Local-energy lower bounds in the S sector of (d, τ⁺, τ⁻)

Particle 1 is a deuteron of mass 1.056, 2 is an antitau of mass 1, and 3 is a tau of mass 1, idealized as nonrelativistic point charges in continuous space. With ħ, e and the antitau's mass set to 1,
H = p₁²/2.112 + p₂²/2 + p₃²/2 − 1/r₁ − 1/r₂ + 1/r₁₂,
where r₁ and r₂ are measured from particle 3 and p₃ = −p₁ − p₂.
The S sector has L = 0 and even parity. Its continuum starts at E∞ = −0.25680933…, the 1s energy of (d, τ⁻), whose reduced mass is about 0.5136. Bound the bottom E₁ of its spectrum from below without knowing any higher level, with gaps relative to |E∞|.

Bounds and the final range are rounded outwards (lower ends down, upper ends up). Gaps come from the printed numbers.

Barta's inequality. Take φ = exp(−S), which needn't be normalizable. Writing ψ = φf gives ⟨H⟩ = ∫ |φ|² Σᵢ|∇ᵢf|²/(2mᵢ) + ⟨Hφ/φ⟩, so E₁ is at least the infimum of the local energy Hφ/φ = V + Σᵢ(ΔᵢS − |∇ᵢS|²)/(2mᵢ). The poles of the potential V cancel if S's slope in each distance is exactly that pair's reduced mass times its attraction, here (132/257) × 1, 0.5 × 1 and −(132/257) × 1. That gives S₀ ≈ 0.513619r₁ + 0.5r₂ − 0.513619r₁₂ and, with θᵢ the angle at particle i,
Hφ/φ ≈ −0.76362 + 0.24981 cos θ₁ + 0.25681 cos θ₂ − 0.25681 cos θ₃.
This is least on a straight line, since a stationary triangle would need all three cosines' coefficients to share a strict sign. With particle 1, 2 or 3 in the middle it is −1.01343, −1.02743 or −0.00019, so E₁ ≥ −1.0275. Dropping the repulsion and p₃² gives −1.028, which is worse. From above, 126 Hylleraas terms give E₁ ≤ −0.26588.

Cubic corrections. Take S = S₀ + P/(ℓ² + r₁² + r₂²) with ℓ = 4, where the cubic P leaves those slopes unchanged wherever two particles meet. Hφ/φ is concave in P, so the best P solves a convex problem. Its terms were dropped one at a time, always the one least missed on a sample of triangles. The table admits them in the reverse order, and gives the best bound so far:
term added | E₁ ≥ | gap/|E∞|
r₁₂² | −1.0275 | 3.0
r₁(r₂² − r₁₂²) | −1.016 | 2.9
r₂(r₁² − r₁₂²) | −0.766 | 1.9
r₂³ | −0.765 | 1.9
r₁³ | −0.67 | 1.6
r₁₂³ | −0.663 | 1.5
[r₁r₂(r₁ + r₂ − r₁₂) + r₁₂(r₁² + r₂²)/2] | −0.529 | 1.0
r₁² | −0.527 | 1.0
r₂² | −0.495 | 0.89
r₁₂(r₁² − r₂²) | −0.495 | 0.89
With all the terms, ℓ = 0.8 gives −0.644, ℓ = 2 gives −0.56 and ℓ = 10 gives −0.573.

Certificates. Clearing denominators turns Hφ/φ − E into a polynomial of degree 11, and its Bernstein coefficients are checked to be nonnegative on boxes of size and shape that cover all triangles, however large. With P's coefficients rounded, which can cost a little,
P = 1.7r₁₂² − 0.2r₁(r₂² − r₁₂²) − 0.18r₂(r₁² − r₁₂²) proves E₁ ≥ −0.787;
P = 1.5r₁₂² − 0.51r₁³ − 0.51r₂³ − 0.4r₁₂³ − 0.58r₁(r₂² − r₁₂²) − 0.58r₂(r₁² − r₁₂²) + 0.68[r₁r₂(r₁ + r₂ − r₁₂) + r₁₂(r₁² + r₂²)/2] proves E₁ ≥ −0.533;
P = 1.23r₁² + 1.22r₂² + 1.26r₁₂² − 0.498r₁³ − 0.498r₂³ − 0.297r₁₂³ − 0.456r₁(r₂² − r₁₂²) − 0.454r₂(r₁² − r₁₂²) + 0.504[r₁r₂(r₁ + r₂ − r₁₂) + r₁₂(r₁² + r₂²)/2] proves E₁ ≥ −0.496. On a few triangles, the local energy of S₀ compares as follows with that for the last P, whose three parts use the unrounded slopes:
r₁, r₂, r₁₂ | Hφ/φ for S₀ | S's three slopes | V | terms linear in S | quadratic term | Hφ/φ
1, 2, 1 | −1.01 | 0.556, 0.464, −0.294 | −0.50 | 0.98 | −0.88 | −0.40
1, 2, 2 | −0.54 | 0.569, 0.498, −0.172 | −1.00 | 1.37 | −0.57 | −0.20
1, 5, 4 | −1.01 | 0.523, 0.101, 0.00219 | −0.95 | 0.98 | −0.33 | −0.30
1, 5, 6 | −0.0002 | 0.596, 0.172, −0.0425 | −1.033 | 1.166 | −0.244 | −0.111
2, 1, 1 | −1.03 | 0.480, 0.541, −0.294 | −0.5000 | 0.9848 | −0.8854 | −0.4006
4, 5, 1 | −1.01 | 0.396, 0.215, −0.337 | 0.55 | −0.33 | −0.45 | −0.23
5, 2, 4 | −0.78 | 0.112, 0.484, 0.0107 | −0.45 | 0.44 | −0.28 | −0.29
6, 8, 10 | −0.41 | 0.312, 0.0582, 0.0421 | −0.19 | −0.02 | −0.11 | −0.32

What holds the cubic bound down at ℓ = 4. The dual optimum (uncertified) is a distribution over the triangles where Hφ/φ is least. Each row merges nearby triangles and shows the heaviest:
weight | r₁, r₂, r₁₂
50% | 3.23, 3.42, 5.41
27% | infinitely large, as 1.00 : 1.00 : ≈ 0 (flat)
10% | 1.68, 1.68, ≈ 0 (flat)
7% | 3.48, ≈ 0, 3.48 (flat)
5% | ≈ 0, 3.35, 3.35 (flat)
1% | all others

Higher degrees. Take S = S₀ + P/(ℓ² + r₁² + r₂²)ⁿ, with P of degree 2n + 1 and ℓ from a coarse scan:
n | coefficients | ℓ | E₁ ≥ | gap/|E∞| | seconds
1 | 10 | 4 | −0.495 | 0.89 | 0.6
2 | 40 | 4 | −0.3044 | 0.15 | 5
3 | 98 | 4 | −0.27338 | 0.029 | 40
So −0.27338 ≤ E₁ ≤ −0.26588. The binding energy lies between 0.00907 and 0.01658.